The best order of 6 unequal ions in a quartic well

6 classical particles move on the x axis: 1 of kind A (charge q = 1, trap energy 0.25x⁴), 3 of kind B (charge q = 4, trap energy x⁴) and 2 of kind C (charge q = 9, trap energy 2.25x⁴). A pair at distance r adds qq′/r. Find the order in the ground state, and enclose its energy E₀.

Bounds, including the cost of other orders, are rounded outwards (lower ones down, upper ones up), and the closest rival's energy down and its slack up. Percentages come from the printed bounds.

In a fixed order each pair energy is convex in x′ − x, so it lies above its tangent at trial positions, a constant force qq′/r². The particles then decouple. With G the net force on one from the others, minimizing qx⁴/4 − Gx gives E ≥ E_trial − Σ [qx⁴/4 − Gx + ¾(G⁴/q)^(1/3)] for that whole order. Take ACBBCB at −2.511, −1.688, −0.66, 0.153, 1.22, 2.223. For each later particle, a row gives the distance, the pair energy and the force on that particle.
A₁ | 0.823, 10.9356, 13.287 | 1.851, 2.161, 1.167 | 2.664, 1.5015, 0.564 | 3.731, 2.4122, 0.647 | 4.734, 0.845, 0.178
C₂ | 1.028, 35.0195, 34.066 | 1.841, 19.5546, 10.622 | 2.908, 27.8542, 9.578 | 3.911, 9.2048, 2.354
B₃ | 0.813, 19.6802, 24.207 | 1.88, 19.1489, 10.186 | 2.883, 5.5498, 1.925
B₄ | 1.067, 33.7395, 31.621 | 2.07, 7.7295, 3.734
C₅ | 1.003, 35.8923, 35.785
particle | G | qx³ | slack
A₁ | −15.843 | −15.832 | 3.1×10⁻⁶
C₂ | −43.333 | −43.287 | 1.4×10⁻⁵
B₃ | −1.085 | −1.15 | 0.00041
B₄ | 0.038 | 0.014 | 0.00077
C₅ | 16.247 | 16.343 | 0.00011
B₆ | 43.976 | 43.942 | 9.8×10⁻⁶
The rows' pair energies sum to 17.8553 + 91.6331 + 44.3789 + 41.469 + 35.8923, and the trap adds 57.8013. The minimum for ACBBCB is therefore in [289.0285, 289.0299].

trial for ACBBCB | lower | upper | gap/E₀
equal spacing 0.9 from −2.45, matched to the equilibrium | 235 | 294 | 20%
equilibrium rounded to 0.1 | 268 | 290 | 7.6%
equilibrium rounded to 0.01 | 288.937 | 289.032 | 0.033%
equilibrium rounded to 0.001 | 289.0285 | 289.0299 | 0.00048%

The closest rival, ACBBBC, taken at −2.523, −1.705, −0.695, 0.092, 0.873, 1.876, has the unbalanced forces 0.016, −0.113, 0.044, 0.02, 0.056, −0.097, so it can't go below its energy less its slack, 289.1267 − 0.0016 = 289.1251. Certifying all 30 orders (up to reflection) at their equilibria, in interval arithmetic, took 0.06 s. The table has the lowest 14 and the highest two.
rank | order | spacings | E, at least
1 | ACBBCB | 0.82, 1.03, 0.81, 1.07, 1.00 | 289.02976
2 | ACBBBC | 0.82, 1.01, 0.79, 0.78, 1.00 | 289.1266
3 | BCABCB | 1.01, 0.78, 0.57, 1.07, 1.01 | 290.15
4 | BCABBC | 1.00, 0.76, 0.55, 0.79, 1.01 | 290.17
5 | ABCBBC | 0.57, 0.98, 1.08, 0.81, 1.02 | 290.35
6 | BCBBAC | 1.00, 1.05, 0.79, 0.53, 0.73 | 290.42
7 | BCBABC | 1.00, 1.04, 0.53, 0.53, 1.00 | 290.47
8 | ABCBCB | 0.57, 0.99, 1.11, 1.10, 1.01 | 290.52
9 | CABBBC | 0.72, 0.52, 0.77, 0.77, 0.99 | 290.64
10 | CBABBC | 0.99, 0.51, 0.52, 0.76, 0.99 | 290.75
11 | BACBBC | 0.52, 0.71, 1.07, 0.80, 1.02 | 291.12
12 | BACBCB | 0.52, 0.72, 1.10, 1.10, 1.01 | 291.26
13 | ACBCBB | 0.83, 1.05, 1.11, 1.02, 0.74 | 291.36
14 | BBCABC | 0.74, 1.00, 0.79, 0.56, 1.02 | 292.33
29 | BABBCC | 0.49, 0.48, 0.75, 1.08, 1.32 | 294.15
30 | BABCCB | 0.50, 0.49, 1.04, 1.42, 1.02 | 294.40
The first equilibrium's energy is at most 289.02977. So 289.02976 ≤ E₀ ≤ 289.02977, and the ground state is ACBBCB. Any inequivalent order costs at least 0.096 more, about 0.033% of E₀.